The best order of 7 unequal screened charges in a quartic well

7 classical particles move on the x axis: 2 of kind A (charge q = 2, trap energy 0.5x⁴) and 5 of kind B (charge q = 9, trap energy 2.25x⁴). A pair at distance r adds qq′ exp(−r)/r. Find the order in the ground state, and enclose its energy E₀.

Bounds, including the cost of other orders, are rounded outwards (lower ones down, upper ones up), and the closest rival's energy down and its slack up. Percentages come from the printed bounds.

In a fixed order each pair energy is convex in x′ − x, so it lies above its tangent at trial positions, a constant force qq′ e⁻ʳ(1 + r)/r². The particles then decouple. With G the net force on one from the others, minimizing qx⁴/4 − Gx gives E ≥ E_trial − Σ [qx⁴/4 − Gx + ¾(G⁴/q)^(1/3)] for that whole order. Take ABBBBBA at −2.57, −1.85, −0.93, 0, 0.93, 1.85, 2.57. For each later particle, a row gives the distance, the pair energy and the force on that particle.
A₁ | 0.72, 12.16881, 29.07 | 1.64, 2.12905, 3.427 | 2.57, 0.53605, 0.745 | 3.5, 0.1553, 0.2 | 4.42, 0.04901, 0.06 | 5.14, 0.00456, 0.005
B₂ | 0.92, 35.087, 73.225 | 1.85, 6.88444, 10.606 | 2.78, 1.8076, 2.458 | 3.7, 0.54124, 0.688 | 4.42, 0.04901, 0.06
B₃ | 0.93, 34.36436, 71.315 | 1.86, 6.77929, 10.424 | 2.78, 1.8076, 2.458 | 3.5, 0.1553, 0.2
B₄ | 0.93, 34.36436, 71.315 | 1.85, 6.88444, 10.606 | 2.57, 0.53605, 0.745
B₅ | 0.92, 35.087, 73.225 | 1.64, 2.12905, 3.427
B₆ | 0.72, 12.16881, 29.07
particle | G | qx³ | slack
A₁ | −33.507 | −33.949 | 0.0025
B₂ | −57.967 | −56.985 | 0.0052
B₃ | −7.745 | −7.239 | 0.0054
B₄ | 0 | 0 | 0
B₅ | 7.745 | 7.239 | 0.0054
B₆ | 57.967 | 56.985 | 0.0052
A₇ | 33.507 | 33.949 | 0.0025
The rows' pair energies sum to 15.04278 + 44.36929 + 43.10655 + 41.78485 + 37.21605 + 12.16881, and the trap adds 99.70172. The minimum for ABBBBBA is therefore in [293.363, 293.391].

trial for ABBBBBA | lower | upper | gap/E₀
equal spacing 0.9 from −2.7, matched to the equilibrium | 281 | 298 | 5.8%
equilibrium rounded to 0.1 | 275 | 296 | 7.2%
equilibrium rounded to 0.01 | 293.363 | 293.391 | 0.0095%
equilibrium rounded to 0.001 | 293.3811 | 293.3853 | 0.0014%

The closest rival, AABBBBB, taken at −2.642, −2.232, −1.601, −0.687, 0.247, 1.174, 2.108, has the unbalanced forces 0.039, 0.033, −0.066, 0.004, 0.11, −0.011, −0.139, so it can't go below its energy less its slack, 296.473 − 0.004 = 296.469. Certifying all 12 orders (up to reflection) at their equilibria, in interval arithmetic, took 0.02 s.
rank | order | spacings | E, at least
1 | ABBBBBA | 0.72, 0.92, 0.93, 0.93, 0.92, 0.72 | 293.3849
2 | AABBBBB | 0.41, 0.63, 0.91, 0.93, 0.93, 0.93 | 296.47
3 | ABBABBB | 0.71, 0.91, 0.61, 0.61, 0.92, 0.93 | 297.35
4 | ABBBABB | 0.71, 0.91, 0.92, 0.61, 0.61, 0.93 | 297.45
5 | ABBBBAB | 0.71, 0.92, 0.93, 0.92, 0.60, 0.61 | 297.60
6 | ABABBBB | 0.71, 0.60, 0.60, 0.93, 0.92, 0.93 | 297.75
7 | BBABABB | 0.92, 0.60, 0.60, 0.60, 0.60, 0.92 | 301.68
8 | BABABBB | 0.61, 0.60, 0.60, 0.61, 0.91, 0.93 | 301.69
9 | BABBABB | 0.61, 0.60, 0.91, 0.61, 0.60, 0.92 | 301.74
10 | BABBBAB | 0.61, 0.60, 0.92, 0.92, 0.60, 0.61 | 301.87
11 | BBAABBB | 0.92, 0.58, 0.34, 0.58, 0.91, 0.92 | 302.84
12 | BAABBBB | 0.59, 0.34, 0.58, 0.92, 0.92, 0.93 | 303.34
The first equilibrium's energy is at most 293.3850. So 293.3849 ≤ E₀ ≤ 293.3850, and the ground state is ABBBBBA. Any inequivalent order costs at least 3.0 more, about 1.0% of E₀.